Ground state of 5 logarithmic charges on the half-line x > −1 beside 2 fixed charges

5 classical unit charges move on the half-line x > −1, with the pair energy −ln|x − x′|. Each also has the energy U(x) = x − 5 ln|x + 1| − 2 ln|x|, from a uniform field, a charge 5 fixed at −1 and a charge 2 fixed at 0. Find the lowest energy E₀, and how many charges lie on each side of 0.

Bounds, including the cost of any other n, are rounded outwards (lower ones down, upper ones up). Gaps come from the printed bounds.

With the order fixed, and the number n of charges left of 0, every term is convex, so the energy lies above its tangent plane and a stationary point is that sector's minimum. Following Stieltjes, let y = Π(x − x_i). The force on x_i from the other mobile charges is y″/(2y′), and must equal U′ = 1 − 5/(x + 1) − 2/x. So (x² + x)y″ + (−2x² + 12x + 4)y′ vanishes at all 5 zeros of y, and is a multiple of y. The leading power fixes the factor as −10x + λ, with λ still free.

Moving −10xy to the left leaves a tridiagonal eigenvalue problem for λ:
1 ↦ 10x
x ↦ 8x² + 12x + 4
x² ↦ 6x³ + 26x² + 10x
x³ ↦ 4x⁴ + 42x³ + 18x²
x⁴ ↦ 2x⁵ + 60x⁴ + 28x³
x⁵ ↦ 80x⁵ + 40x⁴
The leading minors of λ minus this matrix, by the three-term recursion, are
λ
λ² − 12λ − 40
λ³ − 38λ² + 192λ + 1040
λ⁴ − 80λ³ + 1680λ² − 5728λ − 39360
λ⁵ − 140λ⁴ + 6368λ³ − 102272λ² + 282816λ + 2245120
λ⁶ − 220λ⁵ + 17488λ⁴ − 605312λ³ + 8330176λ² − 19921920λ − 176460800

The last has 6 real roots. Each gives a y with a different n, as isolating its zeros in interval arithmetic shows, so every sector is covered. Σx and E use the unrounded zeros.
λ | Σx | zeros | n | E, at least
−3.26 | 41.63 | 3.027, 5.14, 7.649, 10.782, 15.032 | 0 | −47.479305
9.763 | 35.118 | −0.334, 4.222, 6.855, 10.045, 14.33 | 1 | −39.7392
25.049 | 27.476 | −0.474, −0.222, 5.701, 9.054, 13.417 | 2 | −27.7005
42.519 | 18.74 | −0.571, −0.35, −0.16, 7.621, 12.2 | 3 | −11.1381
62.119 | 8.941 | −0.643, −0.449, −0.271, −0.123, 10.426 | 4 | 10.2492
83.809 | −1.905 | −0.697, −0.528, −0.365, −0.218, −0.097 | 5 | 36.8571
Each sector attains its E, so −47.479305 ≤ E₀ ≤ −47.479304, with n = 0. Any other n costs at least 7.7 more. For n = 0, y ≈ x⁵ − 41.63x⁴ + 648.4x³ − 4697x² + 15719x − 19289.

Cluster bounds, for comparison. Averaging over all subsets of m charges, E is 20/(m(m − 1)) times the mean energy of a subset in the weaker field tU, with t = (m − 1)/4. The same equation gives a subset's minimum. The last column is the gap per pair, relative to the unit coupling.
m | t | best positions | minimum | factor | lower bound | gap
2 | 1/4 | 4.088, 12.561 | −5.23656 | 10 | −52.366 | 49%
3 | 1/2 | 3.511, 7.645, 13.82 | −14.89954 | 10/3 | −49.666 | 22%
4 | 3/4 | 3.215, 5.989, 9.555, 14.544 | −28.99270 | 5/3 | −48.322 | 8.4%